Confining the equilibrium size of ¹A₁ in two electrons on five charges 2/3 (zigzag)

Two electrons move in the continuum around fixed point charges: X(1), X(2), X(3), X(4) and X(5) form a planar zigzag with bonds R and angles of 120°. In atomic units Ĥ = h₁ + h₂ + 1/r₁₂ + C/R, with h = −∇²/2 − (2/3)/r_X(1) − (2/3)/r_X(2) − (2/3)/r_X(3) − (2/3)/r_X(4) − (2/3)/r_X(5). Here C/R is the centres' exact repulsion, so C is 4·(4/9)/1 + 3·(4/9)/1.732 + 2·(4/9)/2.646 + (4/9)/3.464 ≈ 3.012. The point group is C2v, with X(1) at (0, −1.73, −0.20)R, X(2) at (0, −0.87, 0.30)R and X(3) at (0, 0, −0.20)R and the others placed by symmetry. E(R) is the lowest level in ¹A₁ (totally symmetric). Where is its minimum, with the shape held fixed?

Bounds are rounded outwards (lower ones down, upper ones up), C is rounded down in the bound for small R, and each chord's constant term comes from its rounded slope. Gaps and percentages come from the printed numbers, and the gaps are rounded up.

At each size, h is replaced by certified lower bounds on its levels, and 1/r₁₂ by the smaller (Q r₁₂ Q)⁻¹ on a set Q of orbital pairs. That is Bazley's lower bound on E, and it also gives a ρ below the next level. A normalized ψ of K correlated Gaussians gives the upper bound λ, with residual r = (Ĥ − λ)ψ. For a shift c that makes Ĥ + c positive, (Ĥ − E)(Ĥ − ρ)/(Ĥ + c) ≥ 0. This weighted form of Temple's inequality puts E within the gap μ(ρ + c)/(ρ − λ) of λ, for a certified μ ≥ ⟨r|(Ĥ + c)⁻¹|r⟩, rounded up far enough to cover the rounding of λ. An uncertified scan with a small basis locates the well and guides the choice of sizes. At R = 2.16, where ρ = −0.374 and c = 1.956:

K | λ | weighted gap
8 | −0.6417 | 0.0182·1.582/0.2677 ≤ 0.1076
16 | −0.6480 | 0.00544·1.582/0.2740 ≤ 0.0315
32 | −0.64983 | 0.00129·1.582/0.27583 ≤ 0.00740
64 | −0.65027 | 0.000214·1.582/0.27627 ≤ 0.00123
128 | −0.650340 | 2.79×10⁻⁵·1.582/0.276340 ≤ 0.000160
256 | −0.6503498 | 3.71×10⁻⁶·1.582/0.2763498 ≤ 0.0000213

The well's lowest upper bound is U = −0.6503498, at R = 2.16. Other sizes, each with its own c, can do with fewer Gaussians where they lie well above that:

R | Bazley | ρ | K | λ | weighted gap | best lower bound L | seconds
0.6 | 0.4706 | 1.705 | 8 | 0.5140 | 0.0164·5.086/1.1910 ≤ 0.0701 | 0.4706 | 6.4
1.3 | −0.5667 | 0.055 | 32 | −0.54741 | 0.00101·2.639/0.60241 ≤ 0.00443 | −0.55184 | 7.5
1.9 | −0.6559 | −0.307 | 128 | −0.645310 | 2.43×10⁻⁵·1.718/0.338310 ≤ 0.000124 | −0.645434 | 30
2.09 | −0.6586 | −0.358 | 256 | −0.6500096 | 3.86×10⁻⁶·1.611/0.2920096 ≤ 0.0000213 | −0.6500309 | 96
2.14 | −0.6587 | −0.370 | 256 | −0.6503147 | 3.74×10⁻⁶·1.593/0.2803147 ≤ 0.0000213 | −0.6503360 | 100
2.16 | −0.6583 | −0.374 | 256 | −0.6503498 | 3.71×10⁻⁶·1.582/0.2763498 ≤ 0.0000213 | −0.6503711 | 96
2.19 | −0.6562 | −0.378 | 256 | −0.6503165 | 3.56×10⁻⁶·1.577/0.2723165 ≤ 0.0000207 | −0.6503372 | 77
2.24 | −0.6557 | −0.387 | 256 | −0.6500496 | 3.83×10⁻⁶·1.559/0.2630496 ≤ 0.0000227 | −0.6500723 | 76
2.45 | −0.6512 | −0.417 | 128 | −0.646623 | 3.03×10⁻⁵·1.504/0.229623 ≤ 0.000199 | −0.646822 | 28
3.3 | −0.6185 | −0.469 | 32 | −0.6153 | 0.00141·1.389/0.1463 ≤ 0.0134 | −0.6185 | 9.8
6.5 | −0.5182 | −0.466 | 8 | −0.5094 | 0.00911·1.541/0.0434 ≤ 0.3235 | −0.5182 | 16
14 | −0.4703 | −0.451 | 8 | −0.46968 | 0.000328·1.804/0.01868 ≤ 0.03168 | −0.4703 | 21
30 | −0.4564 | −0.448 | 8 | −0.45604 | 0.000305·1.922/0.00804 ≤ 0.07292 | −0.4564 | 14

Scaling lengths by R turns R²Ĥ into a kinetic energy plus R times a fixed potential, so R²E is concave and lies above its chords. Between sizes a and b, R²(E − U) is therefore at least its own chord less |U|(R − a)(b − R). Give each size with L > U the reach w = R√((L − U)/|U|), rounded down. By Cauchy–Schwarz, E stays above U between two sizes whose reaches add up to more than the step between them:

R | L − U | w | w + next w, against the step
0.6 | 1.1209498 | 0.787 | 1.292 > 0.7
1.3 | 0.0985098 | 0.505 | 0.67 > 0.6
1.9 | 0.0049158 | 0.165 | 0.2112 > 0.19
2.09 | 0.0003189 | 0.0462 | 0.05605 > 0.05
2.14 | 0.0000138 | 0.00985 | —
2.16 | −0.0000213 | no reach | —
2.19 | 0.0000126 | 0.00963 | 0.05583 > 0.05
2.24 | 0.0002775 | 0.0462 | 0.2262 > 0.21
2.45 | 0.0035278 | 0.18 | 0.91 > 0.85
3.3 | 0.0318498 | 0.73 | 3.66 > 3.2
6.5 | 0.1321498 | 2.93 | 10.29 > 7.5
14 | 0.1800498 | 7.36 | 23.66 > 16
30 | 0.1939498 | 16.3 | —

For small R, uniting the centres and dropping the electrons' repulsion (1s², charge 10/3) gives E ≥ −100/9 + 3.0118/R, which is at least 3.94 up to R = 0.2. Its reach there is 0.531, and 1.318 > 0.4 joins it to R = 0.6. For large R, the lowest level of h is above −0.2924 at R = 30 and never falls on stretching (Lieb and Simon), so from there on E ≥ −0.5848 > U. Over all R, then, E is lowest between R = 2.14 and 2.19 (±1.2%). The chords there, rounded down to R²E ≥ 3.0236358 − 2.8046330R and 3.0648091 − 2.8236947R, keep E above −0.650374 and −0.650388, so that minimum is in [−0.650388, −0.6503498]. The minimum is between 0.2059053 and 0.205944 below separated centres with one 1s electron on a charge 2/3 and one 1s electron on another charge 2/3 (−2/9 − 2/9 = −4/9), a depth known to ±0.0094%. Other ways of breaking up, or of changing shape, may lie lower. Bazley's bounds alone first exceed U at R = 1.3 and 3.3, going outwards.